Rydberg blockade on a king's graph with vacancies (18 atoms), at detuning Δ = 1.5

18 atoms sit on a square grid of spacing 1 (dots are empty):
  1  2  3  4  5
  6  7  8  9 10
  .  .  .  . 11
 12 13  . 14 15
  . 16 17 18  .
A radius of 1.6 blockades 35 pairs. No such pair may be doubly excited. In units of half the Rabi frequency, H = −Σ σˣᵢ − Δk on the allowed configurations, where k counts excited atoms and Δ = 1.5. Bound the lowest energy E₀.

Bounds, including those on Hψ/ψ, ⟨k⟩ and the cliques' levels, are rounded outwards (lower ones down, upper ones up). Widths come from the printed bounds.

Keeping the blockade only inside the cliques {1,2,6,7}, {3,4,8,9}, {5,10}, {11,14,15}, {12,13,16}, {17,18} enlarges the space, which can only lower the energy. Each clique is then a superatom whose drive grows as √size, with lowest level −(1.5 + √(2.25 + 4×4))/2 > −2.887, −(1.5 + √(2.25 + 4×3))/2 > −2.638 and −(1.5 + √(2.25 + 4×2))/2 > −2.351, so E₀ ≥ −2×2.887 − 2×2.638 − 2×2.351 = −15.752.

Off-diagonal elements are ≤ 0, so E₀ ≥ min Hψ/ψ for any ψ > 0 (Barta). The N(k) configurations with k excitations leave at most F(k) atoms free to be excited. Take ψ = 0.82ᵏ. Then Hψ/ψ (last column) is lowest for an excited set that leaves the most free:
k | N | such a set | its free atoms | F | −k/0.82 − 1.5k − 0.82F ≥
0 | 1 | {} | {1…18} | 18 | −14.76
1 | 18 | {12} | {1…11,14,15,17,18} | 15 | −15.02
2 | 118 | {12,17} | {1…11,15} | 12 | −15.28
3 | 345 | {12,15,17} | {1…10} | 10 | −16.36
4 | 436 | {1,12,15,17} | {3,4,5,8,9,10} | 6 | −15.8
5 | 188 | {1,3,5,11,18} | {12,13,16} | 3 | −16.06
6 | 24 | {1,3,5,11,12,17} | {} | 0 | −16.32
So this ψ gives E₀ ≥ −16.36. From above, ψ = 0.95ᵏ weights the rows by N×0.9025ᵏ ≈ 1, 16.2, 96.1, 254, 289, 113, 13.0. The unrounded weights give ⟨k⟩ ≥ 3.5394, so E₀ ≤ −(1.5 + 2/0.95)⟨k⟩ ≤ −12.76.

Now let ψ be any function of k. Barta gives E₀ ≥ −15.99 if every ratio r(k) = ψ(k+1)/ψ(k) has F(k)r(k) ≤ 15.99 − 1.5k − k/r(k−1). Rounding each down:
  r(0) = 15.99/18 → 0.8883
  r(1) = (15.99 − 1.5 − 1/0.8883)/15 → 0.8909
  r(2) = (15.99 − 3 − 2/0.8909)/12 → 0.8954
  r(3) = (15.99 − 4.5 − 3/0.8954)/10 → 0.8139
  r(4) = (15.99 − 6 − 4/0.8139)/6 → 0.8458
  r(5) = (15.99 − 7.5 − 5/0.8458)/3 → 0.8594
and finally 15.99 − 9 − 6/0.8594 ≈ 0.0084 ≥ 0. This is a tridiagonal eigenproblem with squared off-diagonals (k+1)F(k) = 18, 30, 36, 40, 30, 18. Rayleigh's upper bound replaces F(k) by its mean (k+1)N(k+1)/N(k), giving 18, 2²×118/18 ≈ 26.2, 3²×345/118 ≈ 26.3, 4²×436/345 ≈ 20.2, 5²×188/436 ≈ 10.8, 6²×24/188 ≈ 4.60.

Or each excited atom brings its own factor:
atoms | neighbours | factor | true occupation ≈
12 | 12: {13,16} | 1.04 | 0.47
1, 6 | 1: {2,6,7} | 0.98 | 0.35
5 | 5: {4,9,10} | 1.01 | 0.67
13, 16 | 13: {12,16,17} | 0.83 | 0.12
15 | 15: {11,14,18} | 1.04 | 0.15
18 | 18: {14,15,17} | 1.14 | 0.41
10 | 10: {4,5,9,11} | 0.94 | 0.06
11 | 11: {9,10,14,15} | 1.14 | 0.55
14 | 14: {11,15,17,18} | 0.31 | 0.02
17 | 17: {13,14,16,18} | 1.04 | 0.27
2, 7 | 2: {1,3,6,7,8} | 0.44 | 0.01
3, 8 | 3: {2,4,7,8,9} | 0.98 | 0.33
4 | 4: {3,5,8,9,10} | 0.44 | 0.01
9 | 9: {3,4,5,8,10,11} | 0.43 | 0.004
Of the 1130 configurations, none is worse than the first of these three:
  {13,14} excited, {1…10} free: −3 − 1/0.83 − 1/0.31 − 4×0.98 − 3×0.44 − 1.01 − 0.43 − 0.94 ≥ −15.051
  {14} excited, {1…10,12,13,16} free: −1.5 − 1/0.31 − 4×0.98 − 3×0.44 − 1.01 − 0.43 − 0.94 − 1.04 − 2×0.83 ≥ −15.046
  {1,3,10,13,14} excited, none free: −7.5 − 2/0.98 − 1/0.94 − 1/0.83 − 1/0.31 ≥ −15.036
So E₀ ≥ −15.051, against −16.36 with one factor.

Barta's and Rayleigh's bounds, each optimized separately, with parameters counted after symmetry and widths relative to the 4.6832 that driving provably gains below −9:
  ψ(k), from the two tridiagonal eigenvalues (6 parameters): [−15.9888, −12.8630], 67%
  a factor per excited atom (14 parameters): [−14.9919, −13.6008], 30%
  × a function of k (19 parameters): [−14.7325, −13.6073], 24%
  × a factor per free atom (30 parameters, 0.2 s): [−13.8670, −13.6722], 4.2%
  × pair factors at distance 2 in the blockade graph (38 parameters, 0.2 s): [−13.8501, −13.6728], 3.8%
  eigenvector (all 1130 configurations): [−13.6833, −13.6832]

Elsewhere ψ(k) gives [−3.88, −3.62] at Δ = −4, [−10.58, −8.58] at Δ = 0, [−18.14, −14.84] at Δ = 2 and [−120.90, −120.23] at Δ = 20. For large Δ the ends approach −6Δ − 18/Δ and −6Δ − 4.60/Δ.